Choosing operators to bound an electron attachment energy: 7 electrons in 7 orbitals of the radical B[CH]N

The radical CH₅BN (SMILES B[CH]N). Bond lengths in Å: B–C 1.50; C–N 1.36; N–H7 1.00. We keep 7 electrons in 7 delocalized ROHF/6-31G orbitals of the doublet, named by their main parts, and freeze the other 16. Filled in the mean field: 1 = σ(C–N) + σ(N–H7), 2 = σ(C–N) − σ(N–H7), 3 = π(C–N). Half filled: 4 = p(B) + px(C) − p(N). Empty: 5 = πx*(B–C), 6 = σ*(N–H7) − σ*(C–N), 7 = σ*(N–H7) + σ*(C–N).

Let a_p and b_p remove an up and a down electron from orbital p, and E_pq = a_p†a_q + b_p†b_q. Then H = Σ h_pq E_pq + ½ Σ (pq|rs) (E_pq E_rs − δ_qr E_ps) is defined by these rounded integrals, with h_pq = h_qp and (pq|rs) = (qp|rs) = (rs|pq). Any others are set to zero. That can drop small repulsion integrals, apart from their mean field, which we add to h. With that and the rounding, this H is only a model of the active space. Energies are in millihartree.
h11 = −4202, h22 = −3717, h33 = −3358, h44 = −2304, h55 = −1704, h66 = −2687, h77 = −2789, h12 = −91, h16 = −448, h17 = 192, h26 = 345, h27 = 370, h34 = 362, h35 = −30, h45 = 546, h46 = −1, h47 = −1, h67 = 43
(11|11) = 698, (11|22) = 599, (11|33) = 552, (11|44) = 364, (11|55) = 293, (11|66) = 567, (11|77) = 605, (22|22) = 612, (22|33) = 505, (22|44) = 334, (22|55) = 267, (22|66) = 563, (22|77) = 561, (33|33) = 544, (33|44) = 359, (33|55) = 285, (33|66) = 459, (33|77) = 521, (44|44) = 388, (44|55) = 373, (44|66) = 297, (44|77) = 400, (55|55) = 425, (55|66) = 234, (55|77) = 338, (66|66) = 609, (66|77) = 484, (77|77) = 651
(12|12) = 142, (13|13) = 76, (14|14) = 15, (16|16) = 99, (17|17) = 74, (23|23) = 25, (26|26) = 96, (27|27) = 111, (34|34) = 82, (35|35) = 30, (36|36) = 25, (37|37) = 20, (45|45) = 101, (47|47) = 17, (67|67) = 74
(11|12) = 27, (11|16) = 114, (11|17) = −56, (11|26) = −61, (11|27) = −60, (11|34) = −79, (11|45) = −108, (11|67) = −29, (22|12) = −31, (22|16) = 58, (22|17) = −40, (22|26) = −30, (22|27) = −74, (22|34) = −83, (22|35) = 17, (22|45) = −91, (22|67) = 31, (33|12) = 22, (33|16) = 91, (33|17) = −41, (33|26) = −69, (33|27) = −80, (33|34) = −89, (33|35) = 20, (33|45) = −95, (44|12) = 51, (44|16) = 16, (44|17) = 26, (44|26) = −54, (44|34) = 31, (44|35) = −26, (44|45) = −48, (44|67) = −50, (55|12) = 57, (55|17) = 36, (55|26) = −46, (55|27) = 28, (55|34) = 54, (55|35) = −23, (55|45) = 15, (55|67) = −55, (66|12) = −85, (66|16) = 61, (66|17) = −57, (66|26) = 22, (66|27) = −42, (66|34) = −85, (66|35) = 22, (66|45) = −79, (66|67) = 57, (77|12) = 85, (77|16) = 60, (77|26) = −87, (77|27) = −56, (77|34) = −39, (77|45) = −119, (77|67) = −50
(12|17) = 16, (12|26) = −49, (12|34) = 39, (12|35) = −27, (12|45) = −20, (12|67) = −80, (13|14) = −21, (13|24) = 15, (13|36) = 28, (13|46) = −23, (13|47) = 20, (13|56) = 15, (13|57) = −16, (14|36) = −16, (16|17) = −37, (16|26) = −55, (16|27) = −66, (16|34) = −49, (16|35) = 25, (17|26) = −23, (17|27) = 57, (17|34) = 47, (17|35) = −28, (17|67) = −26, (26|27) = 35, (26|45) = 20, (26|67) = 42, (27|34) = 66, (27|35) = −38, (27|67) = −32, (34|35) = −42, (34|67) = −36, (35|45) = 27, (35|67) = 25, (45|67) = 20, (47|57) = −15

Let E₁ be the lowest energy of this finite-basis H for 7 electrons with total spin 1/2 (sector 1), and E₂ that for 8 electrons with total spin 0 (sector 2), in the same orbitals. To bound E₂ − E₁ we need both energies from both sides. ⟨H⟩ is linear in the moments γ_pq = ⟨E_pq⟩ and Γ(pq|rs) = ⟨E_pq E_rs⟩ − δ_qr γ_ps, the spin-free one- and two-electron reduced density matrices (RDMs). As H is real, we can take the state to be real, with γ_pq = γ_qp and Γ(pq|rs) = Γ(rs|pq) = Γ(qp|sr). Minimizing ⟨H⟩ over all values of the moments that meet a chosen set of necessary conditions is a semidefinite program, and gives a lower bound (the variational 2-RDM method, or bootstrap).

Our operators are the excitations E_pq, the triplet excitations M_pq = √6 b_p†a_q, the singlet pairs S_pq = b_q a_p + b_p a_q, the triplet pairs T_pq = √6 a_q a_p, the hole pairs S† and T†, and c_p = √2 a_p and c†. The square roots only clear fractions. Averaging a state over all directions of its spin leaves γ and Γ unchanged, so we always do so, for trial states too. Then γ and Γ determine the averages of our operators' products. Normal ordering gives
⟨E_pq†E_rs⟩ = δ_pr γ_qs + Γ(qp|rs)
⟨M_pq†M_rs⟩ = 3δ_pr γ_qs − Γ(qp|rs) − 2Γ(qs|rp)
⟨S_pq†S_rs⟩ = Γ(pr|qs) + Γ(ps|qr)
⟨T_pq†T_rs⟩ = Γ(pr|qs) − Γ(ps|qr)
For holes, add 2δ_pq w_rs + 2δ_rs w_pq − δ_ps w_rq − δ_rq w_ps to each Γ(pq|rs), where w = δ − γ.

The N-representability conditions that we impose are:
- Sum rules, two for the number of electrons and one for the total spin: in sector 1, Σ γ_pp = 7, Σ_r Γ(pq|rr) = 6γ_pq and Σ Γ(pq|qp) = −12, and in sector 2, Σ γ_pp = 8, Σ_r Γ(pq|rr) = 7γ_pq and Σ_r Γ(pr|rq) = −2γ_pq.
- Box bounds: 0 ≤ γ_pp ≤ 2, 0 ≤ Γ(pp|qq) ≤ 4, and any other γ is within ±1 and Γ within ±2.
- ⟨A†A⟩ ≥ 0 for each single operator A above.
- The square O†O has ⟨O†O⟩ ≥ 0 for every real combination O of the operators in a chosen basis, so that their moment matrix ⟨A†B⟩ is positive semidefinite. It has a block for each type of operator, and the constant 1 counts as type E. Complete blocks give the P (S, T), Q (S†, T†) and G (E, M) conditions.

This H is small enough to diagonalize, so we do that first. To make a trial state for each sector, we take the main kets of its exact lowest state, and optimize and round their amplitudes. Each trial state, which we don't normalize, gives an upper bound. In its kets, pq creates the singlet pair a_p†b_q† + a_q†b_p†, pp creates a_p†b_p†, and a lone p creates a_p†.
ψ₁ = 200|11 22 33 4⟩ − 11|11 22 44 3⟩ − 11|11 33 66 4⟩ − 9|11 33 77 4⟩ − 8|11 22 44 5⟩ + 8|11 27 44 3⟩ − 8|22 33 66 4⟩ + 7|11 22 33 5⟩ + 7|11 22 55 3⟩ − 6|12 33 66 4⟩ − 5|11 22 55 4⟩ + 5|17 22 44 3⟩ − 5|22 33 77 4⟩ + 4|11 27 35 4⟩ − 4|11 33 67 4⟩ + 4|12 33 77 4⟩ − 3|11 22 66 4⟩ − 3|11 26 33 5⟩ − 3|12 33 67 4⟩ − 3|16 22 44 3⟩ + 3|17 22 35 4⟩ + 3|22 33 67 4⟩ − 2|11 22 35 4⟩ − 2|11 22 77 4⟩ + 2|13 22 44 6⟩ − 2|16 22 35 4⟩ + 2|16 27 33 4⟩ + |33 66 77 4⟩
Its energy is U₁ ≈ −14897.607, and its correlation energy, counted from its first ket, is 49. The orbitals hold 1.99, 1.98, 1.98, 1.01, 0.01, 0.02 and 0.02 electrons, each rounded separately.

ψ₂ = 200|11 22 33 44⟩ − 37|11 22 33 55⟩ + 27|11 22 33 45⟩ − 11|11 33 44 66⟩ + 9|11 26 33 44⟩ − 9|11 33 44 77⟩ + 8|11 22 34 55⟩ − 8|22 33 44 66⟩ + 7|11 22 35 44⟩ − 5|12 33 44 66⟩ + 5|12 33 44 77⟩ − 5|22 33 44 77⟩ − 4|11 22 44 55⟩ + 4|11 27 35 44⟩ − 4|11 33 44 67⟩ − 3|11 22 44 66⟩ − 3|12 33 44 67⟩ − 3|16 22 33 44⟩ − 3|16 22 35 44⟩ + 3|16 27 33 44⟩ − 3|17 22 33 44⟩ + 3|17 22 35 44⟩ + 3|22 33 44 67⟩ − 2|11 26 33 55⟩ − 2|11 33 45 66⟩ + 2|11 33 55 66⟩ + 2|11 33 55 77⟩ − |11 33 45 77⟩ − |12 33 45 66⟩ + |12 33 55 67⟩ + |22 33 55 66⟩ + |33 44 66 77⟩
Its energy is U₂ ≈ −14826.375, and its correlation energy, counted from the determinant of its most occupied natural orbitals, is 61. The orbitals hold 1.99, 1.98, 1.99, 1.90, 0.11, 0.02 and 0.01 electrons. We also solve each sector with complete blocks beforehand, and use those bounds and the exact energies to decide when to stop.

Each sector's gap is its U minus its lower bound, a gain is a rise of that bound, and the window on E₂ − E₁ is the sum of the two gaps. We use one basis for both sectors. We start with the operators that come nearest to annihilating ψ₁:
Block E: all but the constant, E11, E22, E33, E41, E42, E43, E44, E51, E52, E53, E54, E61, E62, E63, E64, E71, E72, E73 and E74
Block M: all but M41, M42, M43, M44, M51, M52, M53, M54, M61, M62, M63, M64, M71, M72, M73 and M74
Block S: all but S11, S12, S13, S14, S22, S23, S24, S33 and S34
Block S†: all but S45†, S46†, S47†, S55†, S56†, S57†, S66†, S67† and S77†
Block T: all but T12, T13, T14, T23, T24 and T34
Block T†: all but T45†, T46†, T47†, T56†, T57† and T67†
Block c: c5, c6, c7
Block c†: c1†, c2†, c3†
The bounds are then −18297 and −18465.

At each step we look for single operators or groups of up to three that would rule out either sector's minimizer, and shortlist them by cheap estimates that use the trial states. We try each candidate by solving both sectors again, and keep the one that narrows the window most per operator. Those that we show or work through are picked afterwards: the winner, the best for each sector alone, and a sample that favours the better ones. We give each with the lowest eigenvalue that its block would have at each sector's minimizer. It can gain only where that is negative. Choices are made before rounding, and ties or very near ties are broken arbitrarily. Gains, losses and computed bounds follow from the rounded gaps, so a very small gain or loss shows as zero. Moments, matrix entries, weights and other diagnostics are each rounded from unrounded values, so they can disagree in the last digits, or show as zero when small. Numbers are computed in floating point unless they are called proved. Proved bounds are rounded outwards, and their differences come from the printed numbers. By the minimizer we mean the optimal moments, taken near their analytic centre if they aren't unique.

The dual solution is a certificate: it writes ⟨H⟩ as the bound plus nonnegative terms, such as weighted squares. A term's slack is its value in ψ, so the slacks add up to the gap and show where the bound, or ψ, falls short. In a tight certificate, an operator's square can therefore have a large weight only if the operator nearly annihilates ψ. A certificate's split into squares isn't unique, so squares that we quote in different places can come from different splits.

Step 1. The gaps are 3399 and 3639. We try 19 candidates, and show 5.
Sector 1. Terms with most slack, taking at most one from each block: 132(2 − Γ(16|27)) has 255; 132(2 + Γ(27|34)) has 254; 114(2 + Γ(17|27)) has 224.
Sector 2. Terms with most slack: 132(2 + Γ(27|34)) has 263; 132(2 − Γ(16|27)) has 253.
The minimizer in sector 2 has Γ(17|27) = −2 (−0.05 in ψ₂; coefficient 114 in ⟨H⟩, counting every term with this moment) and Γ(16|27) = 2 (0.08 in ψ₂; coefficient −132 in ⟨H⟩). For A = E16, B = E17 and C = E72,
⟨A†A⟩ = γ66 + Γ(16|61) = 0.00
⟨A†B⟩ = γ67 + Γ(16|71) = 0.00, ⟨B†B⟩ = γ77 + Γ(17|71) = 0.00
⟨A†C⟩ = Γ(16|27) = 2, ⟨B†C⟩ = Γ(17|27) = −2, ⟨C†C⟩ = γ22 + Γ(27|72) = 1.99
So O = A − B − C has ⟨O†O⟩ = −6.0, against 1.7 in ψ₂.
add | eigenvalue in sector 1 | in sector 2 | gain in sector 1 | in sector 2
E43 | −3.7 | −3.9 | 791 | 811
E61 | −4.2 | −4.3 | 1038 | 1203
E62 | −3.8 | −3.8 | 688 | 775
E72 | −4.1 | −4.2 | 1149 | 1300
M72 | −10 | −10 | 699 | 803
We keep E72, which moves an electron from σ(C–N) − σ(N–H7) to σ*(N–H7) + σ*(C–N).

Step 2. The gaps are 2250 and 2339. We try 20 candidates, and show 9.
Sector 1. Terms with most slack: 110(2 − Γ(16|26)) has 214; 98(2 − Γ(16|34)) has 192; 99(2 + Γ(16|16)) has 190.
Sector 2. Terms with most slack: 110(2 − Γ(16|26)) has 215; 98(2 − Γ(16|34)) has 195.
The minimizer in sector 2 has Γ(16|26) = 2 (0.05 in ψ₂; coefficient −110 in ⟨H⟩) and Γ(26|26) = −2 (−0.11 in ψ₂; coefficient 96 in ⟨H⟩). For A = S12†, B = S22† and C = S66†,
⟨A†A⟩ = 2 − γ11 − γ22 + Γ(11|22) + Γ(12|21) = 0.01
⟨A†B⟩ = −2γ12 + 2Γ(12|22) = 0.01, ⟨B†B⟩ = 4 − 4γ22 + 2Γ(22|22) = 0.02
⟨A†C⟩ = 2Γ(16|26) = 4, ⟨B†C⟩ = 2Γ(26|26) = −4, ⟨C†C⟩ = 4 − 4γ66 + 2Γ(66|66) = 3.43
So O = A − B − C has ⟨O†O⟩ = −13, against 3.4 in ψ₂.
add | eigenvalue 1 | eigenvalue 2 | gain 1 | gain 2
E43 | −3.3 | −3.3 | 587 | 578
E43, E61, E71 | −5.6 | −5.7 | 1551 | 1558
E61 | −3.6 | −3.7 | 792 | 838
E62 | −3.2 | −3.3 | 529 | 563
E71 | −3.6 | −3.6 | 620 | 632
M41 | −6.9 | −6.9 | 279 | 303
M53 | −9.3 | −9.1 | 258 | 321
S33 | −7.0 | −6.7 | 302 | 335
S66† | −6.5 | −6.7 | 612 | 657
We keep E61, which moves an electron from σ(C–N) + σ(N–H7) to σ*(N–H7) − σ*(C–N). The new certificate in sector 2 has E61 in the square of E26 − 0.9 E16 + 0.89 E34 − 0.65 E61 + …, with weight 85, and its cross terms with E61 supply all of the coefficient −110 of Γ(16|26) in ⟨H⟩.

Step 3. The gaps are 1458 and 1501. We try 24 candidates, and show 10.
Sector 1. The off-diagonal moments that lower the minimizer's energy most, relative to ψ₁, are γ34 = −1 (0.05 in ψ₁; coefficient 724 in ⟨H⟩), Γ(17|34) = −2 (−0.05 in ψ₁; coefficient 94 in ⟨H⟩) and Γ(26|26) = −2 (−0.11 in ψ₁; coefficient 96 in ⟨H⟩).
The minimizer in sector 2 has Γ(34|35) = 2 (0.00 in ψ₂; coefficient −84 in ⟨H⟩), γ33 = 1.70, γ55 = 0.45, Γ(33|44) = 3.13, Γ(33|55) = 0.44, Γ(34|43) = −1.36 and Γ(35|53) = −0.07. For O = M35 + M43,
⟨O†O⟩ = [3γ55 − 2Γ(33|55) − Γ(35|53)] + [3γ33 − 2Γ(33|44) − Γ(34|43)] − 6Γ(34|35) = 0.54 + 0.20 − 12.00 = −11.26, against 0.3 in ψ₂.
add | eigenvalue 1 | eigenvalue 2 | gain 1 | gain 2
E43 | −2.8 | −2.7 | 427 | 400
E53, E62, E71 | −5.0 | −4.9 | 1061 | 1087
E54 | −2.5 | −2.3 | 167 | 189
E62 | −2.6 | −2.6 | 325 | 332
E71 | −3.0 | −3.1 | 479 | 495
M43 | −7.7 | −7.5 | 225 | 230
S34 | −4.5 | −3.2 | 103 | 155
S45† | −3.8 | −3.9 | 151 | 169
S45†, S66†, S77† | −6.5 | −6.6 | 567 | 598
S55† | −4.5 | −4.7 | 161 | 215
We keep E71, which moves an electron from σ(C–N) + σ(N–H7) to σ*(N–H7) + σ*(C–N).

Step 4. The gaps are 979 and 1006. We try 25 candidates, and show 11.
Sector 2. Terms with most slack: 96(2 + Γ(26|26)) has 182; 84(2 − Γ(34|35)) has 168.
The minimizer in sector 1 has Γ(14|36) = 2 (−0.01 in ψ₁; coefficient −32 in ⟨H⟩), γ33 = 0.99, γ44 = 1.53, Γ(14|41) = −1.50 and Γ(36|63) = −0.01. For O = E14 − 0.8 E63,
⟨O†O⟩ = [γ44 + Γ(14|41)] + 0.64[γ33 + Γ(36|63)] − 1.6Γ(14|36) = 0.03 + 0.63 − 3.20 = −2.54, against 1.3 in ψ₁.
add | eigenvalue 1 | eigenvalue 2 | gain 1 | gain 2
E11, E43, E53 | −5.2 | −3.8 | 462 | 478
E22, E43, E53 | −5.2 | −3.8 | 462 | 476
E43 | −2.3 | −1.8 | 280 | 225
E53 | −3.0 | −2.7 | 318 | 322
E63 | −2.5 | −2.3 | 111 | 123
M54 | −5.9 | −5.1 | 83 | 157
M63 | −6.1 | −5.2 | 119 | 140
S22 | −2.7 | −2.6 | 170 | 154
S33 | −7.8 | −6.8 | 311 | 333
c3, c4 | −1.0 | −0.14 | 5 | 5
c4†, c5† | −0.51 | −0.38 | 1 | 20
We keep S33, which takes a singlet pair from π(C–N).

Step 5. The gaps are 668 and 673. We try 23 candidates, and show 6.
The minimizer in sector 2 has Γ(26|26) = −2 (−0.11 in ψ₂; coefficient 96 in ⟨H⟩), Γ(26|45) = −2 (−0.01 in ψ₂; coefficient 40 in ⟨H⟩), γ22 = 1.83, γ55 = 0.56, γ66 = 0.21, Γ(26|54) = −0.15, Γ(26|62) = 0.00 and Γ(45|54) = −0.27. For O = E26 + E62 + 0.9 E45,
⟨O†O⟩ = [γ66 + Γ(26|62)] + [γ22 + Γ(26|62)] + 0.81[γ55 + Γ(45|54)] + 2Γ(26|26) + 1.8Γ(26|54) + 1.8Γ(26|45) = 0.21 + 1.83 + 0.23 − 4.00 − 0.27 − 3.60 = −5.60, against 1.9 in ψ₂.
add | eigenvalue 1 | eigenvalue 2 | gain 1 | gain 2
E62 | −2.0 | −2.1 | 253 | 269
M53 | −4.0 | −4.4 | 76 | 96
M54 | −5.7 | −5.0 | 81 | 112
M64 | −4.2 | −2.6 | 30 | 36
S22 | −2.7 | −2.6 | 169 | 154
S34 | −4.6 | −3.3 | 103 | 126
We keep E62, which moves an electron from σ(C–N) − σ(N–H7) to σ*(N–H7) − σ*(C–N). The new certificate in sector 2 has E62 in the square of E26 − 0.68 E16 − 0.55 E12 + 0.45 E62 + …, with weight 108, and its cross terms with E62 supply all of the coefficient 96 of Γ(26|26) in ⟨H⟩.

Step 6. The gaps are 415 and 404. We try 23 candidates, and show 6.
Sector 2. Terms with most slack: 54(2 + Γ(35|45)) has 104; the square of E34 + 0.66 E27 − 0.56 E35 − 0.52 E76 + … with weight 136 has 94.
Sector 2. Off the diagonal, the energy is lowered most by Γ(33|45) = 1.11 (0.40 in ψ₂; coefficient −190 in ⟨H⟩), Γ(11|45) = 0.97 (0.40 in ψ₂; coefficient −216 in ⟨H⟩), Γ(35|45) = −2 (−0.07 in ψ₂; coefficient 54 in ⟨H⟩) and Γ(22|45) = 0.97 (0.40 in ψ₂; coefficient −182 in ⟨H⟩).
The minimizer in sector 1 has Γ(27|34) = −0.84 (−0.08 in ψ₁; coefficient 132 in ⟨H⟩), Γ(16|34) = 0.69 (0.04 in ψ₁; coefficient −98 in ⟨H⟩), γ33 = 1.28 (1.98 in ψ₁), γ66 = 0.12, γ77 = 0.10, Γ(16|61) = −0.04, Γ(16|72) = −0.01, Γ(27|72) = −0.01 and Γ(34|43) = −0.42. For O = E27 + 0.9 E43 − 0.8 E16,
⟨O†O⟩ = [γ77 + Γ(27|72)] + 0.81[γ33 + Γ(34|43)] + 0.64[γ66 + Γ(16|61)] + 1.8Γ(27|34) − 1.6Γ(16|72) − 1.44Γ(16|34) = 0.09 + 0.70 + 0.05 − 1.51 + 0.02 − 0.99 = −1.64, against 0.65 in ψ₁.
add | eigenvalue 1 | eigenvalue 2 | gain 1 | gain 2
E41 | −2.0 | −1.8 | 61 | 61
E43 | −0.90 | −0.59 | 121 | 60
E44, E53 | −1.7 | −2.2 | 152 | 161
M41 | −3.8 | −2.7 | 65 | 58
S13 | −2.2 | −1.9 | 70 | 59
S55† | −2.7 | −3.3 | 100 | 143
We keep S55†, which puts a singlet pair into πx*(B–C). To see why S44† and S55† go together, note that S44†|11 22 33 55⟩ = S55†|11 22 33 44⟩. These kets have amplitudes −37 and 200 in ψ₂, so they cancel in S44† + 0.18 S55†. Its square averages to 0.0009 in ψ₂, against 0.13 for S44† alone. The new certificate in sector 2 has S55† in the square of S44† + 0.57 S34† + 0.37 S55† + 0.37 S33† + …, with weight 65, and its cross terms with S55† supply all of the coefficient 54 of Γ(35|45) in ⟨H⟩.

Step 7. The gaps are 315 and 261.2. We try 24 candidates, and show 10.
Sector 1. Terms with most slack: the square of E34 + 0.72 E27 + 0.67 E72 − 0.56 E35 + … with weight 100 has 128; 32(2 − Γ(14|36)) has 64.
Sector 2. Terms with most slack: the square of E34 + 0.66 E27 − 0.56 E35 + 0.48 E72 + … with weight 142 has 90; 32(2 − Γ(14|36)) has 64.
The minimizer in sector 1 has Γ(27|34) = −0.81 (−0.08 in ψ₁; coefficient 132 in ⟨H⟩), Γ(16|34) = 0.67 (0.04 in ψ₁; coefficient −98 in ⟨H⟩), γ33 = 1.37 (1.98 in ψ₁), γ66 = 0.11, γ77 = 0.09, Γ(16|61) = −0.03, Γ(16|72) = −0.01, Γ(27|72) = 0.00 and Γ(34|43) = −0.39. For O = E27 + 0.9 E43 − 0.8 E16,
⟨O†O⟩ = [γ77 + Γ(27|72)] + 0.81[γ33 + Γ(34|43)] + 0.64[γ66 + Γ(16|61)] + 1.8Γ(27|34) − 1.6Γ(16|72) − 1.44Γ(16|34) = 0.09 + 0.79 + 0.05 − 1.46 + 0.02 − 0.96 = −1.47, against 0.65 in ψ₁.
add | eigenvalue 1 | eigenvalue 2 | gain 1 | gain 2
1 | −1.3 | −0.40 | 9 | 32.3
E33 | −2.3 | −0.72 | 9 | 33.5
E41 | −2.0 | −1.9 | 60 | 62.4
E43 | −0.81 | −0.62 | 117 | 56.6
E44 | −1.5 | −0.60 | 39 | 33.9
E54 | −1.2 | −0.21 | 27 | 10.4
M63 | −1.8 | −1.8 | 61 | 57.5
S13 | −2.1 | −1.8 | 69 | 55.2
S46† | −3.1 | −2.4 | 79 | 72.0
T13, T23, T24 | −3.4 | −0.38 | 10 | 4.0
We keep E43. The new certificate in sector 1 has E43 in the square of E27 − 0.79 E16 − 0.76 E35 + 0.4 E43 + …, with weight 121, and its cross terms with E43 supply 96 of the coefficient 132 of Γ(27|34) in ⟨H⟩.

Step 8. The gaps are 197.8 and 204.6. We try 22 candidates, and show 6.
The minimizer in sector 2 has Γ(14|36) = 2 (0.00 in ψ₂; coefficient −32 in ⟨H⟩). For A = S13† and B = S46†,
⟨A†A⟩ = 2 − γ11 − γ33 + Γ(11|33) + Γ(13|31) = 0.04
⟨A†B⟩ = Γ(14|36) + Γ(16|34) = 2.03, ⟨B†B⟩ = 2 − γ44 − γ66 + Γ(44|66) + Γ(46|64) = 0.19
So O = A − B has ⟨O†O⟩ = −3.8, against 0.09 in ψ₂.
add | eigenvalue 1 | eigenvalue 2 | gain 1 | gain 2
1 | −1.5 | −0.38 | 6.9 | 37.1
E41 | −1.9 | −1.9 | 60.7 | 62.1
E53 | −0.38 | −0.32 | 32.5 | 34.0
S46† | −2.6 | −1.9 | 65.0 | 64.0
T46† | −1.9 | −1.7 | 41.4 | 63.9
c4†, c5† | −0.41 | −0.021 | 1.0 | 0.1
We keep S46†.

Step 9. The gaps are 132.8 and 140.6. We try 27 candidates, and show 7.
The minimizer in sector 2 has Γ(11|45) = 0.85 (0.40 in ψ₂; coefficient −216 in ⟨H⟩), Γ(26|45) = −0.42 (−0.01 in ψ₂; coefficient 40 in ⟨H⟩), Γ(45|54) = −0.16 (0.02 in ψ₂; coefficient 101 in ⟨H⟩), γ11 = 1.95, γ22 = 1.89, γ55 = 0.37, Γ(11|11) = 1.92, Γ(11|26) = 0.53 and Γ(26|62) = −0.01. For O = E45 − 0.3 E11 + 0.3 E62,
⟨O†O⟩ = [γ55 + Γ(45|54)] + 0.09[γ11 + Γ(11|11)] + 0.09[γ22 + Γ(26|62)] − 0.6Γ(11|45) + 0.6Γ(26|45) − 0.18Γ(11|26) = 0.210 + 0.348 + 0.169 − 0.510 − 0.252 − 0.095 = −0.130, against 0.40 in ψ₂.
add | eigenvalue 1 | eigenvalue 2 | gain 1 | gain 2
1 | −0.77 | −0.38 | 5.4 | 36.8
E11 | −1.1 | −0.50 | 5.6 | 37.8
E44 | −1.0 | −0.53 | 14.6 | 35.8
E53 | −0.38 | −0.32 | 31.7 | 34.7
M52 | −0.70 | −0.72 | 0.0 | 8.7
S34 | −1.1 | −0.27 | 9.8 | 16.1
T34 | −2.0 | −0.089 | 1.9 | 0.3
We keep E53, which moves an electron from π(C–N) to πx*(B–C).

Step 10. The gaps are 101.1 and 105.9. We try 28 candidates, and show 8.
Sector 1. Terms with most slack: the square of E26 − 0.91 E16 + 0.9 E27 + 0.47 E45 + … with weight 100 has 22; 4.9(2 − Γ(11|45)) has 10.
The minimizer in sector 1 has Γ(33|47) = 2.00 (0.00 in ψ₁; coefficient 0 in ⟨H⟩) and Γ(33|45) = 1.93 (0.07 in ψ₁; coefficient −190 in ⟨H⟩). For A = S37, B = S34 and C = S35,
⟨A†A⟩ = Γ(33|77) + Γ(37|73) = 0.01
⟨A†B⟩ = Γ(33|47) + Γ(34|73) = 1.00, ⟨B†B⟩ = Γ(33|44) + Γ(34|43) = 0.95
⟨A†C⟩ = Γ(33|57) + Γ(35|73) = 0.00, ⟨B†C⟩ = Γ(33|45) + Γ(34|53) = 0.99, ⟨C†C⟩ = Γ(33|55) + Γ(35|53) = 0.28
So O = A − 0.9B + 0.8C has ⟨O†O⟩ = −2.3, against 0.78 in ψ₁.
add | eigenvalue 1 | eigenvalue 2 | gain 1 | gain 2
E11 | −1.6 | −0.39 | 17.1 | 26.6
E44 | −1.1 | −0.47 | 19.6 | 26.4
E54 | −1.1 | −0.19 | 26.2 | 7.6
M44 | −3.0 | 0 | 11.1 | 0.0
S22 | −0.21 | −0.19 | 5.0 | 4.0
S34 | −1.3 | −0.17 | 15.1 | 10.8
S66† | −0.25 | −0.34 | 16.0 | 15.5
T34 | −3.0 | −0.076 | 10.6 | 0.4
We keep E44. Note that E45|11 22 33 45⟩ = E44|11 22 33 44⟩. These kets have amplitudes 27 and 200 in ψ₂, so they cancel in E45 − 0.14 E44. Its square averages to 0.083 in ψ₂, against 0.13 for E45 alone.

Step 11. The gaps are 81.5 and 79.5. We try 23 candidates, and show 9.
Sector 1. Slack in each block or other part of the certificate, leaving out any that rounds to zero: E 52, M 6, S 9, S† 12, T 2, T† 1.
Sector 2. Off the diagonal, the energy is lowered most by Γ(11|45) = 0.58 (0.40 in ψ₂; coefficient −216 in ⟨H⟩), Γ(33|45) = 0.58 (0.40 in ψ₂; coefficient −190 in ⟨H⟩), Γ(22|45) = 0.55 (0.40 in ψ₂; coefficient −182 in ⟨H⟩) and Γ(27|27) = −0.34 (−0.09 in ψ₂; coefficient 111 in ⟨H⟩).
The minimizer in sector 1 has Γ(17|44) = −0.065 (−0.01 in ψ₁; coefficient 52 in ⟨H⟩), γ17 = 0.045 (0.00 in ψ₁; coefficient 384 in ⟨H⟩), γ44 = 0.983, γ77 = 0.05, Γ(17|71) = 0.00 and Γ(44|44) = 0.02. For O = E17 + 0.9 E44 − 0.9,
⟨O†O⟩ = [γ77 + Γ(17|71)] + 0.81[γ44 + Γ(44|44)] + 0.81 + 1.8Γ(17|44) − 1.8γ17 − 1.62γ44 = 0.050 + 0.812 + 0.810 − 0.117 − 0.081 − 1.592 = −0.118, against 0.012 in ψ₁.
add | eigenvalue 1 | eigenvalue 2 | gain 1 | gain 2
1 | −0.19 | −0.088 | 27.2 | 24.6
E11 | −0.28 | −0.16 | 25.1 | 21.2
E22 | −0.29 | −0.19 | 28.3 | 21.9
E33 | −0.33 | −0.17 | 23.5 | 20.3
E54 | −0.26 | −0.22 | 12.9 | 14.6
M64 | −0.37 | −0.21 | 0.1 | 0.0
M71 | −0.053 | −0.056 | 1.8 | 2.0
S22 | −0.19 | −0.21 | 5.9 | 6.7
S66† | −0.21 | −0.23 | 12.3 | 13.7
We keep the constant.

Step 12. The gaps are 54.3 and 54.9. We try 24 candidates, and show 8.
The minimizer in sector 2 has Γ(26|45) = −0.44 (−0.01 in ψ₂; coefficient 40 in ⟨H⟩), γ22 = 1.96, γ44 = 1.82, γ66 = 0.035, Γ(26|26) = −0.26, Γ(26|54) = 0.06, Γ(26|62) = 0.010 and Γ(45|54) = 0.02. For O = E26 + 0.2 E54 + 0.1 E62,
⟨O†O⟩ = [γ66 + Γ(26|62)] + 0.04[γ44 + Γ(45|54)] + 0.01[γ22 + Γ(26|62)] + 0.4Γ(26|45) + 0.2Γ(26|26) + 0.04Γ(26|54) = 0.045 + 0.074 + 0.020 − 0.176 − 0.052 + 0.002 = −0.087, against 0.089 in ψ₂.
add | eigenvalue 1 | eigenvalue 2 | gain 1 | gain 2
E54 | −0.094 | −0.21 | 6.8 | 18.3
E63 | −0.026 | −0.012 | 1.3 | 0.3
M72 | −0.11 | −0.090 | 3.5 | 3.5
S12 | −0.0081 | −0.016 | 0.4 | 0.8
S34 | −0.15 | −0.026 | 3.7 | 1.5
S66† | −0.17 | −0.15 | 12.1 | 10.7
S66†, S77† | −0.29 | −0.24 | 17.6 | 17.5
S67† | −0.0057 | −0.014 | 0.4 | 0.8
We keep E54. The new certificate in sector 2 has E54 in the square of E45 + 0.54 E55 + 0.23 E54 − 0.89 + …, with weight 147, and its cross terms with E54 supply 67 of the coefficient 101 of Γ(45|45) in ⟨H⟩.

Step 13. The gaps are 47.5 and 36.6. We try 21 candidates, and show 7.
Sector 1. Terms with most slack: the square of E27 − 0.83 E16 + 0.66 E17 + 0.37 E55 + … with weight 252 has 9; the square of S66 + 0.72 S77 − 0.45 S45 + 0.13 S26 + … with weight 52 has 4.4.
The minimizer in sector 2 has Γ(26|26) = −0.28 (−0.11 in ψ₂; coefficient 96 in ⟨H⟩), Γ(16|16) = −0.25 (−0.07 in ψ₂; coefficient 99 in ⟨H⟩), Γ(22|22) = 1.928 (1.97 in ψ₂), γ11 = 1.975, γ22 = 1.963, γ66 = 0.04, Γ(11|11) = 1.95, Γ(12|12) = −0.001 and Γ(66|66) = 0.01. For O = S22† + 0.9 S11† + 0.2 S66†,
⟨O†O⟩ = [4 − 4γ22 + 2Γ(22|22)] + 0.81[4 − 4γ11 + 2Γ(11|11)] + 0.04[4 − 4γ66 + 2Γ(66|66)] + 3.6Γ(12|12) + 0.8Γ(26|26) + 0.72Γ(16|16) = 0.00 + 0.00 + 0.15 + 0.00 − 0.22 − 0.18 = −0.25, against 0.066 in ψ₂.
add | eigenvalue 1 | eigenvalue 2 | gain 1 | gain 2
E63 | −0.023 | −0.0094 | 1.1 | 0.2
M43, M61, M72 | −0.20 | −0.13 | 7.5 | 7.3
M61, M62, M72 | −0.20 | −0.17 | 10.2 | 12.1
M71 | −0.060 | −0.066 | 2.0 | 2.4
S22 | −0.14 | −0.14 | 7.0 | 8.1
S66† | −0.16 | −0.16 | 11.8 | 11.7
S66†, S77† | −0.27 | −0.26 | 18.1 | 18.3
We keep S66†, which puts a singlet pair into σ*(N–H7) − σ*(C–N).

Step 14. The gaps are 35.7 and 24.89. We try 24 candidates, and show 8.
The minimizer in sector 2 has Γ(27|27) = −0.20 (−0.09 in ψ₂; coefficient 111 in ⟨H⟩) and Γ(22|22) = 1.948 (1.968 in ψ₂). For A = S22†, B = S12† and C = S77†,
⟨A†A⟩ = 4 − 4γ22 + 2Γ(22|22) = 0.012
⟨A†B⟩ = −2γ12 + 2Γ(12|22) = −0.007, ⟨B†B⟩ = 2 − γ11 − γ22 + Γ(11|22) + Γ(12|21) = 0.01
⟨A†C⟩ = 2Γ(27|27) = −0.40, ⟨B†C⟩ = 2Γ(17|27) = −0.18, ⟨C†C⟩ = 4 − 4γ77 + 2Γ(77|77) = 3.92
So O = A + 0.6B + 0.1C has ⟨O†O⟩ = −0.055, against 0.014 in ψ₂.
add | eigenvalue 1 | eigenvalue 2 | gain 1 | gain 2
M43, M54 | −0.13 | −0.020 | 1.9 | 0.09
M43, M61, M72 | −0.18 | −0.12 | 5.5 | 4.01
M61 | −0.055 | −0.036 | 1.5 | 0.87
M61, M71, M72 | −0.18 | −0.15 | 7.2 | 6.52
M71 | −0.049 | −0.048 | 2.1 | 2.13
S22 | −0.073 | −0.053 | 3.6 | 3.20
S77† | −0.082 | −0.072 | 6.3 | 6.57
T46† | −0.0028 | −0.0040 | 0.0 | 0.03
We keep S77†, which puts a singlet pair into σ*(N–H7) + σ*(C–N).

Step 15. The gaps are 29.41 and 18.32. We try 22 candidates, and show 5.
Sector 1. Slack by part: E 17.7, M 2.1, S 3.1, S† 5.2, T 0.8, T† 0.5.
Sector 1. Off the diagonal, the energy is lowered most by γ27 = −0.024 (−0.005 in ψ₁; coefficient 740 in ⟨H⟩), Γ(34|35) = 0.13 (0.04 in ψ₁; coefficient −84 in ⟨H⟩) and Γ(22|34) = 0.15 (0.10 in ψ₁; coefficient −166 in ⟨H⟩).
Sector 2. Terms with most slack: the square of E27 + 0.76 E17 − 0.69 E16 − 0.77 + … with weight 242 has 3.4; the square of S12† − 0.15 S26† − 0.15 S17† − 0.09 S22† + … with weight 287 has 1.6.
The minimizer in sector 1 has Γ(16|17) = 0.11 (0.03 in ψ₁; coefficient −74 in ⟨H⟩) and Γ(26|27) = −0.11 (−0.04 in ψ₁; coefficient 70 in ⟨H⟩). For A = S11†, B = S22† and C = S67†,
⟨A†A⟩ = 4 − 4γ11 + 2Γ(11|11) = 0.021
⟨A†B⟩ = 2Γ(12|12) = 0.017, ⟨B†B⟩ = 4 − 4γ22 + 2Γ(22|22) = 0.03
⟨A†C⟩ = 2Γ(16|17) = 0.22, ⟨B†C⟩ = 2Γ(26|27) = −0.22, ⟨C†C⟩ = 2 − γ66 − γ77 + Γ(66|77) + Γ(67|76) = 1.95
So O = A − 0.9B − 0.2C has ⟨O†O⟩ = −0.075, against 0.037 in ψ₁.
add | eigenvalue 1 | eigenvalue 2 | gain 1 | gain 2
M54 | −0.062 | −0.028 | 0.66 | 0.03
M61, M62, M72 | −0.14 | −0.10 | 4.48 | 4.38
M63 | −0.0078 | −0.0093 | 0.12 | 0.10
S12 | −0.039 | −0.031 | 2.45 | 1.55
S67† | −0.066 | −0.058 | 4.68 | 4.54
We keep S67†, which puts a singlet pair into σ*(N–H7) − σ*(C–N) and σ*(N–H7) + σ*(C–N). Note that S12†|12 33 67 4⟩ = −2 S67†|11 22 33 4⟩ and S12†|16 27 33 4⟩ = S67†|11 22 33 4⟩. In ψ₁, |12 33 67 4⟩, |16 27 33 4⟩ and |11 22 33 4⟩ have amplitudes −3, 2 and 200, so they cancel in S12† − 0.04 S67†. Its square averages to 0.0051 in ψ₁, against 0.0082 for S12† alone. The new certificate in sector 1 has S67† in the square of S12† − 0.3 S22† + 0.25 S11† − 0.09 S67† + …, with weight 200, and its cross terms with S67† supply −34 of the coefficient −46 of Γ(17|26) in ⟨H⟩.

Step 16. The gaps are 24.73 and 13.78. We try 25 candidates, and show 7.
Sector 1. Terms with most slack: the square of E27 − 0.93 E35 + 0.75 E55 + 0.75 E17 + … with weight 95 has 5; the square of S11† − 0.91 S13† + 0.77 S22† + 0.6 S33† + … with weight 47 has 1.4; the square of S45 − 0.9 S77 − 0.39 S66 + 0.23 S67 + … with weight 31 has 1.3.
Sector 2. Off the diagonal, the energy is lowered most by Γ(11|45) = 0.426 (0.398 in ψ₂; coefficient −216 in ⟨H⟩), Γ(27|27) = −0.13 (−0.09 in ψ₂; coefficient 111 in ⟨H⟩), Γ(16|16) = −0.12 (−0.07 in ψ₂; coefficient 99 in ⟨H⟩) and Γ(33|45) = 0.423 (0.401 in ψ₂; coefficient −190 in ⟨H⟩).
The minimizer in sector 2 has γ55 = 0.130 (0.109 in ψ₂). For A = T35† and B = T45†,
⟨A†A⟩ = 6 − 3γ33 − 3γ55 + Γ(33|55) − Γ(35|53) = 0.000
⟨A†B⟩ = −3γ34 + Γ(34|55) − Γ(35|54) = −0.008, ⟨B†B⟩ = 6 − 3γ44 − 3γ55 + Γ(44|55) − Γ(45|54) = 0
So O = A + B has ⟨O†O⟩ = −0.016, against 0.0012 in ψ₂.
add | eigenvalue 1 | eigenvalue 2 | gain 1 | gain 2
E11, E22 | −0.013 | −0.014 | 3.93 | 1.60
E33 | −0.0087 | −0.0017 | 2.72 | 0.63
E63 | −0.012 | −0.0047 | 0.50 | 0.14
M72 | −0.013 | −0.011 | 0.13 | 0.23
S34 | −0.095 | −0.0091 | 2.29 | 0.10
T45† | −0.0010 | −0.011 | 0.00 | 0.21
T67† | −0.00060 | −0.0030 | 0.03 | 0.11
We keep E33, which counts the electrons in π(C–N). The sum E33 + E44 + E55 counts the electrons in π(C–N), orbital 4 and πx*(B–C) together, and that number fluctuates much less than its parts: its variance is 0.0013 in ψ₁, against 0.022 for E33 alone. The new certificate in sector 1 has E33 in the square of E55 + 0.73 E44 + 0.61 E33 − 0.29 E27 − 2.01 + …, with weight 112, and its cross terms with E33 supply −41 of the coefficient −160 of Γ(27|33) in ⟨H⟩.

Step 17. The gaps are 22.01 and 13.15. We try 27 candidates, and show 11.
Sector 1. Slack by part: E 11.6, M 2.3, S 1.7, S† 5.3, T 0.8, T† 0.3.
Sector 1. Off the diagonal, the energy is lowered most by γ27 = −0.023 (−0.005 in ψ₁; coefficient 740 in ⟨H⟩), γ45 = 0.021 (0.030 in ψ₁; coefficient 1092 in ⟨H⟩) and Γ(34|35) = 0.12 (0.04 in ψ₁; coefficient −84 in ⟨H⟩).
The minimizer in sector 1 has Γ(33|33) = 1.93 (1.97 in ψ₁) and Γ(34|35) = 0.12 (0.04 in ψ₁; coefficient −84 in ⟨H⟩). For A = S33† and B = S45†,
⟨A†A⟩ = 4 − 4γ33 + 2Γ(33|33) = 0.028
⟨A†B⟩ = 2Γ(34|35) = 0.25, ⟨B†B⟩ = 2 − γ44 − γ55 + Γ(44|55) + Γ(45|54) = 0.98
So O = A − 0.2B has ⟨O†O⟩ = −0.033, against 0.018 in ψ₁.
add | eigenvalue 1 | eigenvalue 2 | gain 1 | gain 2
E22 | −0.0085 | −0.0079 | 1.21 | 0.97
M43, M54 | −0.11 | −0.0080 | 2.19 | 0.09
M61, M71 | −0.026 | −0.020 | 0.57 | 0.74
M61, M71, M72 | −0.054 | −0.040 | 2.18 | 1.78
M63 | −0.0082 | −0.0047 | 0.05 | 0.02
M71 | −0.0075 | −0.010 | 0.11 | 0.28
M72 | −0.015 | −0.015 | 0.20 | 0.30
S11 | −0.024 | −0.019 | 0.72 | 0.50
S12 | −0.014 | −0.010 | 0.26 | 0.11
S45† | −0.060 | −0.022 | 2.01 | 0.21
S34 | −0.088 | −0.012 | 2.11 | 0.11
We keep S45†. Note that S33†|11 22 44 5⟩ = −2 S45†|11 22 33 4⟩. These kets have amplitudes −8 and 200 in ψ₁, so they cancel in S33† − 0.08 S45†. Its square averages to 0.0035 in ψ₁, against 0.010 for S33† alone. The new certificate in sector 1 has S45† in the square of S33† − 0.4 S34† + 0.25 S16† − 0.13 S45† + …, with weight 66, and its cross terms with S45† supply −34 of the coefficient −84 of Γ(34|35) in ⟨H⟩.

Step 18. The gaps are 20.00 and 12.94. We try 24 candidates, and show 8.
The minimizer in sector 1 has Γ(14|36) = 0.099 (−0.01 in ψ₁; coefficient −32 in ⟨H⟩), Γ(36|36) = −0.11 (−0.03 in ψ₁; coefficient 25 in ⟨H⟩), γ11 = 1.98, γ33 = 1.96, γ66 = 0.024, Γ(14|41) = −1.00, Γ(14|63) = 0.00 and Γ(36|63) = −0.020. For O = E36 − 0.1 E41 + 0.06 E63,
⟨O†O⟩ = [γ66 + Γ(36|63)] + 0.01[γ11 + Γ(14|41)] + 0.0036[γ33 + Γ(36|63)] − 0.2Γ(14|36) + 0.12Γ(36|36) − 0.012Γ(14|63) = 0.0040 + 0.0098 + 0.0070 − 0.0198 − 0.0132 + 0.0000 = −0.0122, against 0.015 in ψ₁.
add | eigenvalue 1 | eigenvalue 2 | gain 1 | gain 2
E11 | −0.0088 | −0.0080 | 1.17 | 0.94
E22 | −0.0091 | −0.0077 | 1.17 | 0.94
E41, E63 | −0.020 | −0.0058 | 0.54 | 0.17
E63 | −0.012 | −0.0033 | 0.27 | 0.06
M54 | −0.032 | −0.0065 | 0.29 | 0.01
M61, M72 | −0.038 | −0.028 | 0.83 | 0.79
M74 | −0.0015 | −0.0072 | 0.01 | 0.03
S34 | −0.082 | −0.012 | 1.18 | 0.13
We keep E11, which counts the electrons in σ(C–N) + σ(N–H7).

Step 19. The gaps are 18.83 and 12.00. We try 23 candidates, and show 9.
Sector 2. Slack by part: E 6.3, M 1.4, S 0.9, S† 3.2, T† 0.2.
Sector 2. Terms with most slack: the square of E27 + 0.63 E55 + 0.6 E17 − 1.54 + … with weight 260 has 2.0; the square of S33† + 0.79 S11† + 0.74 S22† + 0.33 S44† + … with weight 62 has 1.3; the square of S77 + 0.52 S26 − 0.51 S45 + 0.28 S17 + … with weight 16 has 0.6.
The minimizer in sector 1 has Γ(22|33) = 3.88 (3.93 in ψ₁). For A = S23† and B = S47†,
⟨A†A⟩ = 2 − γ22 − γ33 + Γ(22|33) + Γ(23|32) = 0.002
⟨A†B⟩ = Γ(24|37) + Γ(27|34) = −0.13, ⟨B†B⟩ = 2 − γ44 − γ77 + Γ(44|77) + Γ(47|74) = 0.97
So O = A + 0.1B has ⟨O†O⟩ = −0.014, against 0.0043 in ψ₁.
add | eigenvalue 1 | eigenvalue 2 | gain 1 | gain 2
E63 | −0.011 | −0.0040 | 0.24 | 0.09
M61, M71, M72 | −0.055 | −0.039 | 2.57 | 1.89
M64 | −0.014 | −0.0029 | 0.03 | 0.03
M71 | −0.0045 | −0.0069 | 0.09 | 0.18
S11 | −0.022 | −0.016 | 0.57 | 0.45
S34 | −0.084 | −0.012 | 1.12 | 0.14
S47† | −0.023 | −0.0087 | 0.00 | 0.03
T34 | −0.0043 | 0.0018 | 0.10 | 0.00
T46† | −0.0031 | −0.0016 | 0.01 | 0.02
We keep M61, M71 and M72. Note that M16|22 33 66 4⟩ = −M61|11 22 33 4⟩. These kets have amplitudes −8 and 200 in ψ₁, so they cancel in M16 − 0.04 M61. Its square averages to 0.0084 in ψ₁, against 0.018 for M16 alone. The new certificate in sector 1 has M61 in the square of M17 + 0.99 M27 − 0.8 M16 + 0.07 M61 + …, with weight 43, and its cross terms with M61 supply −18 of the coefficient −74 of Γ(16|17) in ⟨H⟩.

Step 20. The gaps are 16.26 and 10.11. We try 25 candidates, and show 7.
Sector 1. Terms with most slack: the square of E55 + 0.99 E27 − 0.83 E35 − 2.29 + … with weight 112 has 2.6; the square of S33† + 0.53 S22† + 0.51 S11† + 0.32 S44† + … with weight 57 has 1.6.
Sector 2. Off the diagonal, the energy is lowered most by Γ(33|45) = 0.421 (0.401 in ψ₂; coefficient −190 in ⟨H⟩), Γ(22|45) = 0.416 (0.395 in ψ₂; coefficient −182 in ⟨H⟩) and Γ(11|45) = 0.414 (0.398 in ψ₂; coefficient −216 in ⟨H⟩).
The minimizer in sector 1 has Γ(35|45) = −0.128 (−0.04 in ψ₁; coefficient 54 in ⟨H⟩), Γ(33|44) = 1.98, Γ(34|43) = −0.98 and Γ(55|55) = 0.009. For O = S55 + 0.2 S34,
⟨O†O⟩ = 2Γ(55|55) + 0.04[Γ(33|44) + Γ(34|43)] + 0.8Γ(35|45) = 0.018 + 0.040 − 0.102 = −0.044, against 0.019 in ψ₁.
add | eigenvalue 1 | eigenvalue 2 | gain 1 | gain 2
E63 | −0.012 | −0.0038 | 0.22 | 0.07
S11 | −0.011 | −0.012 | 0.14 | 0.26
S12 | −0.010 | −0.0058 | 0.11 | 0.09
S22 | −0.021 | −0.017 | 0.31 | 0.48
S34 | −0.070 | −0.011 | 1.18 | 0.14
S57† | −0.0037 | −0.0074 | 0.04 | 0.06
T46† | −0.0025 | −0.0017 | 0.02 | 0.01
We keep S34. The new certificate in sector 1 has S34 in the square of S55 + 0.33 S45 + 0.19 S44 + 0.14 S34 + …, with weight 51, and its cross terms with S34 supply 29 of the coefficient 54 of Γ(35|45) in ⟨H⟩.

Step 21. The gaps are 15.08 and 9.97. We try 25 candidates, and show 8.
The minimizer in sector 1 has Γ(26|62) = −0.002 (−0.008 in ψ₁; coefficient 96 in ⟨H⟩) and Γ(26|26) = −0.125 (−0.107 in ψ₁; coefficient 96 in ⟨H⟩). For A = M26, B = M62 and C = M61,
⟨A†A⟩ = 3γ66 − 2Γ(22|66) − Γ(26|62) = 0.0266
⟨A†B⟩ = −3Γ(26|26) = 0.374, ⟨B†B⟩ = 3γ22 − 2Γ(22|66) − Γ(26|62) = 5.88
⟨A†C⟩ = −3Γ(16|26) = −0.181, ⟨B†C⟩ = 3γ12 − 2Γ(12|66) − Γ(16|62) = −0.02, ⟨C†C⟩ = 3γ11 − 2Γ(11|66) − Γ(16|61) = 5.92
So O = A − 0.06B + 0.03C has ⟨O†O⟩ = −0.0026, against 0.0066 in ψ₁.
add | eigenvalue 1 | eigenvalue 2 | gain 1 | gain 2
E41, E42, E51 | −0.020 | −0.012 | 0.60 | 0.20
E41, E51, E74 | −0.020 | −0.010 | 0.64 | 0.22
E63 | −0.012 | −0.0035 | 0.34 | 0.06
E64 | −0.010 | −0.0043 | 0.11 | 0.05
M62 | −0.022 | −0.0095 | 0.61 | 0.41
M63 | −0.0092 | −0.0053 | 0.05 | 0.03
S11, S22 | −0.037 | −0.028 | 0.99 | 0.94
S22 | −0.024 | −0.016 | 0.45 | 0.45
We keep M62, which moves an electron from σ(C–N) − σ(N–H7) to σ*(N–H7) − σ*(C–N) and flips its spin.

Step 22. The gaps are 14.47 and 9.56. We try 23 candidates, and show 8.
The minimizer in sector 1 has Γ(14|36) = 0.100 (−0.01 in ψ₁; coefficient −32 in ⟨H⟩), γ11 = 1.98, γ66 = 0.021, Γ(14|41) = −1.01 and Γ(36|63) = −0.018. For O = E36 − 0.1 E41,
⟨O†O⟩ = [γ66 + Γ(36|63)] + 0.01[γ11 + Γ(14|41)] − 0.2Γ(14|36) = 0.0030 + 0.0097 − 0.0200 = −0.0073, against 0.012 in ψ₁.
add | eigenvalue 1 | eigenvalue 2 | gain 1 | gain 2
E41 | −0.015 | −0.0063 | 0.58 | 0.08
E41, E63 | −0.024 | −0.0069 | 1.01 | 0.17
E74 | −0.0048 | −0.0053 | 0.03 | 0.06
M43 | −0.030 | −0.019 | 0.76 | 0.13
M53 | −0.0088 | −0.0049 | 0.20 | 0.08
M73 | −0.0094 | −0.0016 | 0.08 | 0.01
S11, S22 | −0.033 | −0.028 | 0.93 | 0.87
S47† | −0.010 | −0.017 | 0.03 | 0.06
We keep S11 and S22.

With 25 operators added, the gaps are 13.54 and 8.69. We stop here to keep the program small. Complete blocks would leave 10.30 and 7.12. This is what each of the earlier choices is now worth:
operators | loss in sector 1 if removed | in sector 2
E72 | 15.79 | 12.03
E61 | 10.62 | 8.02
E71 | 5.26 | 3.80
S33 | 0.97 | 0.53
E62 | 4.25 | 4.34
S55† | 0.20 | 0.51
E43 | 54.3 | 37.8
S46† | 10.06 | 5.54
E53 | 19.4 | 16.59
E44 | 7.53 | 5.62
1 | 2.88 | 2.12
E54 | 5.10 | 15.00
S66† | 2.29 | 1.77
S77† | 1.40 | 1.44
S67† | 0.17 | 0.13
E33 | 2.60 | 0.79
S45† | 1.05 | 0.30
E11 | 1.01 | 0.76
M61, M71, M72 | 2.36 | 2.01
S34 | 1.36 | 0.13
M62 | 0.55 | 0.34

The sum-of-squares certificate for the conditions that we chose, rounded to rational numbers and verified in exact arithmetic, proves E₁ ≥ −14911.15. These are some of its main squares:
weight | operator | slack
317 | E27 + 0.62 E17 − 0.49 E16 − 0.32 + … | 1.7
288 | E26 − 0.39 E17 − 0.23 E16 + 0.19 + … | 0.5
221 | E55 + 0.88 E44 + 0.71 E33 − 2.77 + … | 1.1
180 | E12 − 0.79 E67 + 0.67 E77 − 0.53 + … | 0.6
Since E27 takes an electron from the nearly empty σ*(N–H7) + σ*(C–N), it nearly annihilates ψ₁, and its square averages to only 0.017 there.

The sum-of-squares certificate for the conditions that we chose, rounded to rational numbers and verified in exact arithmetic, proves E₂ ≥ −14835.07. These are some of its main squares:
weight | operator | slack
318 | E27 + 0.58 E17 − 0.5 E16 − 0.77 + … | 1.4
281 | E26 − 0.52 E17 − 0.34 E16 − 0.24 + … | 0.3
219 | E55 + 0.8 E44 + 0.41 E45 − 2.76 + … | 0.7
51 | M16 − 0.8 M27 − 0.56 M26 − 0.44 M17 + … | 0.3

With the trial states, we have proved −14911.15 ≤ E₁ ≤ −14897.60 and −14835.07 ≤ E₂ ≤ −14826.37, and so 62.53 ≤ E₂ − E₁ ≤ 84.78. In particular, sector 1 is the lower. This holds for this rounded H, and is not a bound for the real molecule. Our earlier diagonalization gave E₂ − E₁ ≈ 69.91.